Binary alloy on the triangular lattice, with V₁, V₂, V₃ and W

The infinite triangular lattice consists of the integer points (x, y), with metric R² = x² + xy + y². Each site has an occupation n = 0 or 1, and H = Σ V nᵢnⱼ + Σ W nᵢnⱼnₖ, counting each pair once, with couplings labelled by symmetry class. A solute atom has n = 1, and a host atom n = 0. W acts on every image of the straight row (0,0), (1,0), (2,0) (3 per site).

class | R² | example | pairs per site
1 | 1 | (0,0) to (1,0) | 3
2 | 3 | (0,0) to (1,1) | 3
3 | 4 | (0,0) to (2,0) | 3

Bound the least energy per site E₀ at each concentration θ from 0 to 1/3, for (V₁, V₂, V₃, W) = (12, 3, 1, −3) and (3, 1, 1, −1).

With spatial averages θ = ⟨n⟩, P = ⟨nᵢnⱼ⟩ and T = ⟨nᵢnⱼnₖ⟩, the energy per site is E = 3V₁P₁ + 3V₂P₂ + 3V₃P₃ + 3WT. An inequality that holds in every state of a small cluster can be averaged over all the cluster's symmetry images. That makes it a linear constraint on these moments in any configuration, periodic or not. Below, a, b, c, … are the values on a cluster's sites, in order, and brackets give the classes of their pairs. Coexisting domains of two structures attain the chord between their points (θ, E). Kanamori's method proves a chord to be E₀ by writing E minus the chord as a sum of nonnegative terms.

For (12, 3, 1, −3), E = 36P₁ + 9P₂ + 3P₃ − 9T. A search of periodic cells suggests these structures, with moments (θ, P₁, P₂, P₃, T):
I: the pure host; (0, 0, 0, 0, 0); E = 0
II: solute atoms only where 2x − y ≡ 0 mod 7 (7-site √7×√7 cell); (1/7, 0, 0, 0, 0); E = 0
III: solute atoms only at (0,0), with periods (2,0), (0,2) (4-site 2×2 cell); (1/4, 0, 0, 1/4, 0); E = 3/4
IV: solute atoms only where 3x − y ≡ 0, 2, 4 mod 8 (8-site cell); (3/8, 1/12, 1/12, 7/24, 1/12); E = 31/8

On the straight row a (0,0), b (1,0), c (2,0) [ab, bc in class 1; abc in T], ⟨ab(1−c) + bc(1−a)⟩ = 2P₁ − 2T, so L₁ = P₁ − T ≥ 0.
Chord I–II is exact, as E = 9L₁ + 27P₁ + 9P₂ + 3P₃ ≥ 0.
On the centred hexagon a (1,0), b (2,0), c (0,1), d (1,1), e (2,1), f (0,2), g (1,2) [ab, ac, ad, bd, be, cd, cf, de, df, dg, eg, fg in class 1; ae, af, bc, bg, cg, ef in 2; ag, bf, ce in 3], the integer N = a+b+c+d+e+f+g has ⟨N⟩ = 7θ and ⟨N²⟩ = 7θ + 24P₁ + 12P₂ + 6P₃, so (N−1)(N−2) ≥ 0 gives L₂ = 1 − 7θ + 12P₁ + 6P₂ + 3P₃ ≥ 0.
Chord II–III is exact, as E − (7θ − 1) = 9L₁ + L₂ + 15P₁ + 3P₂ ≥ 0.
On the centred triangle a (1,−1), b (−1,0), c (0,0), d (0,1) [ac, bc, cd in 1; ab, ad, bd in 2], N = a+b+c+d has ⟨N⟩ = 4θ and ⟨N²⟩ = 4θ + 6P₁ + 6P₂, so (N−1)(N−2) ≥ 0 gives L₃ = 1 − 4θ + 3P₁ + 3P₂ ≥ 0.
On the rhombus a (0,0), b (1,0), c (0,1), d (1,1) [ab, ac, bc, bd, cd in 1; ad in 2], N = a+b+c+d has ⟨N⟩ = 4θ and ⟨N²⟩ = 4θ + 10P₁ + 2P₂, so (N−1)(N−2) ≥ 0 gives L₄ = 1 − 4θ + 5P₁ + P₂ ≥ 0.
On the centred hexagon a (1,0), b (2,0), c (0,1), d (1,1), e (2,1), f (0,2), g (1,2), add these lines, whose means follow the arrows:
  −2(a + b + c + e + f + g) − 3d → −15θ
  2(ad + bd + cd + de + df + dg) + ab + ac + be + cf + eg + fg → 18P₁
  ae + af + bc + bg + cg + ef → 6P₂
  ag + bf + ce → 3P₃
  −(adg + bdf + cde) → −3T
Over 2⁷ states the least sum is −3, so L₅ = 1 − 5θ + 6P₁ + 2P₂ + P₃ − T ≥ 0.
Chord III–IV is exact, as E − (25θ − 11/2) = 6L₁ + (1/4)L₃ + (9/4)L₄ + 3L₅ ≥ 0.

The formation energies E − 39θ are −39/7 (II), −9 (III) and −43/4 (IV). A linear program at fixed θ also bounds E₀, starting from the range that the one-site moment leaves each term alone (Fréchet's inequalities). The table gives its bound at the θ of II and III as larger clusters are admitted, and the worst gap there, relative to the 135/64 by which III beats a random arrangement with the same θ, which has E = 183/64.

θ | 1/7 | 1/4 | gap
each term alone (Fréchet) | −9/7 | −9/4 | 142%
plus L on ≤ 3 sites | 0 | 0 | 36%
plus L on ≤ 4 sites | 0 | 0 | 36%
plus L on ≤ 7 sites | 0 | 3/4 | 0

For (3, 1, 1, −1), E = 9P₁ + 3P₂ + 3P₃ − 3T. The candidates are:
I: θ = 0, E = 0
II: θ = 1/7, E = 0
V: solute atoms only where x − y ≡ 0 mod 5 (5-site cell); (1/5, 0, 1/15, 0, 0); E = 1/5
VI: solute atoms only where x − y ≡ 0 mod 3 (3-site √3×√3 cell); (1/3, 0, 1/3, 0, 0); E = 1

Chord I–II is exact, as E = 3L₁ + 6P₁ + 3P₂ + 3P₃ ≥ 0.
Chord II–V is exact, as E − ((7/2)θ − 1/2) = 3L₁ + (1/2)L₂ + (3/2)P₃ ≥ 0.
On a (0,0), b (1,0), c (2,0), d (0,1), e (1,1), f (0,2), add:
  −(a + b + c + d + e + f) → −6θ
  ab + ad + bc + bd + be + ce + de + df + ef → 9P₁
  ae + bf + cd → 3P₂
  ac + af + cf → 3P₃
  −(abc + adf + cef) → −3T
Over 2⁶ states the least sum is −1, so L₆ = 1 − 6θ + 9P₁ + 3P₂ + 3P₃ − 3T ≥ 0.
Chord V–VI is exact, as E − (6θ − 1) = L₆ ≥ 0.
The formation energies E − 12θ are −12/7 (II), −11/5 (V) and −3 (VI). At θ = 1/3 the linear program's bound, with Fréchet's inequalities always kept, drops from 1 to 4/5 without L₆. No other single L matters there.

The searches whose results were kept took 0.2 s, with candidate clusters and inequalities already listed.